Anisotropic Rabi model: which of two sectors lies lower

A doublet (σz = ±1, σ₊ = σ₋† = |↑⟩⟨↓|) couples to an untruncated oscillator a. In units of a's quantum,
H = a†a + 0.5σz + 0.2(aσ₊ + a†σ₋) + 0.6(a†σ₊ + aσ₋).
E₁ is the lowest energy among the states that H connects to |0,↓⟩ (no quanta), and E₂ the same for |0,↑⟩. Enclose E₂ − E₁.

Bounds, which may include a small safety margin, are rounded outwards (lower ones down, upper ones up), and pivots are rounded down. Gaps come from the printed numbers.

First sector. aσ₊ annihilates |0,↓⟩, and a†σ₊ and a†σ₋ alternately generate |0,↓⟩, |1,↑⟩, |2,↓⟩, |3,↑⟩, |4,↓⟩, …. In this chain d(n) = ⟨n|H|n⟩ and β(n) = ⟨n−1|H|n⟩², counting sites from 0.
|2j,↓⟩: d(2j) = 2j − 0.5, β(2j) = 0.04(2j).
|2j+1,↑⟩: d(2j+1) = (2j+1) + 0.5 = 2j + 1.5, β(2j+1) = 0.36(2j+1).
Thus d = −0.5, 1.5, 1.5, 3.5, 3.5, 5.5, 5.5, 7.5, … and β = 0, 0.36, 0.08, 1.08, 0.16, 1.8, 0.24, 2.52, ….

Second sector. aσ₋ annihilates |0,↑⟩, and a†σ₋ and a†σ₊ alternately generate |0,↑⟩, |1,↓⟩, |2,↑⟩, |3,↓⟩, |4,↑⟩, ….
|2j,↑⟩: d(2j) = 2j + 0.5, β(2j) = 0.36(2j).
|2j+1,↓⟩: d(2j+1) = (2j+1) − 0.5 = 2j + 0.5, β(2j+1) = 0.04(2j+1).
Thus d = 0.5, 0.5, 2.5, 2.5, 4.5, 4.5, 6.5, 6.5, … and β = 0, 0.04, 0.72, 0.12, 1.44, 0.2, 2.16, 0.28, ….

In the first sector, ψ = (50, −14, 2, −1) has Σψ² = 2701 and Σdψ² = −1250 + 294 + 6 + 3.5 = −946.5, and the links subtract 2(700√0.36 + 28√0.08 + 2√1.08) ≥ 859.9, so ⟨H⟩ ≤ (−946.5 − 859.9)/2701 ≤ −0.668. For any weight q > 0, a link can lower the energy by at most qψ(n)² + (β/q)ψ(n−1)², by a completed square. So H ≥ diag R, with R(n) = d(n) − q(n) − β(n+1)/q(n+1) and q(0) = 0. In the second sector, q(2j) = 0.9(2j) and q(2j+1) = 0.64(2j+1) give
R(2j) = 2j + 0.5 − 0.9(2j) − 0.0625 = 0.2j + 0.4375,
R(2j+1) = 2j + 0.5 − 0.64(2j+1) − 0.4 = 0.72j − 0.54.
Beyond site 3, R(n) ≥ R(4) = 0.8375 ≥ x = 0.094, so there the pivots of H − x, eliminated inwards by p(n) = d(n) − x − β(n+1)/p(n+1), are at least q(n). From q(4) = 3.6, rounding down:
p(3): 2.406 − 1.44/3.6 → 2.006
p(2): 2.406 − 0.12/2.006 → 2.346
p(1): 0.406 − 0.72/2.346 → 0.099
p(0): 0.406 − 0.04/0.099 → 0.001
All are positive, so E₂ ≥ 0.094 > −0.668 ≥ E₁.

Conversely, for E₂, ψ = (10, −20, 7, −1) has Σψ² = 550 and Σdψ² = 50 + 200 + 122.5 + 2.5 = 375, and the links subtract 2(200√0.04 + 140√0.72 + 7√0.12) ≥ 322.43, so ⟨H⟩ ≤ (375 − 322.43)/550 ≤ 0.096. For E₁, q(2j) = 0.8(2j) and q(2j+1) = 0.8(2j+1) give
R(2j) = 2j − 0.5 − 0.8(2j) − 0.45 = 0.4j − 0.95,
R(2j+1) = 2j + 1.5 − 0.8(2j+1) − 0.05 = 0.4j + 0.65.
Beyond site 3, R(n) ≥ R(4) = −0.15 ≥ x = −0.671, and from q(4) = 3.2:
p(3): 4.171 − 0.16/3.2 → 4.121
p(2): 2.171 − 1.08/4.121 → 1.908
p(1): 2.171 − 0.08/1.908 → 2.129
p(0): 0.171 − 0.36/2.129 → 0.001
Hence 0.762 ≤ E₂ − E₁ ≤ 0.096 + 0.671 = 0.767.

With more digits, and the two gaps' sum relative to the splitting of about 0.764:
last site kept | E₁ | E₂ | both gaps/splitting | decided | time
1 | [−0.6699, −0.6661] | [0.01, 0.31] | 0.40 | yes | 6 ms
2 | [−0.66957, −0.66885] | [0.0941, 0.1001] | 0.0088 | yes | 6 ms
3 | [−0.6692302, −0.6692250] | [0.09443, 0.09538] | 0.0013 | yes | 6 ms
4 | [−0.66922944, −0.66922896] | [0.094619, 0.094633] | 1.9e-5 | yes | 6 ms
So 0.763847 ≤ E₂ − E₁ ≤ 0.763863 from the last row, against 1 without the coupling. The last row's upper states have ⟨a†a⟩ ≈ 0.0771 and ⟨σz⟩ ≈ −0.853, against ⟨a†a⟩ ≈ 0.924 and ⟨σz⟩ ≈ −0.457 (uncertified).

With the couplings scaled by λ:
λ | E₂ − E₁
0.25 | [0.949, 0.950]
0.5 | [0.893, 0.894]
0.75 | [0.831, 0.832]
1 | [0.763, 0.764]
1.25 | [0.691, 0.692]
1.5 | [0.616, 0.617]
2 | [0.463, 0.464]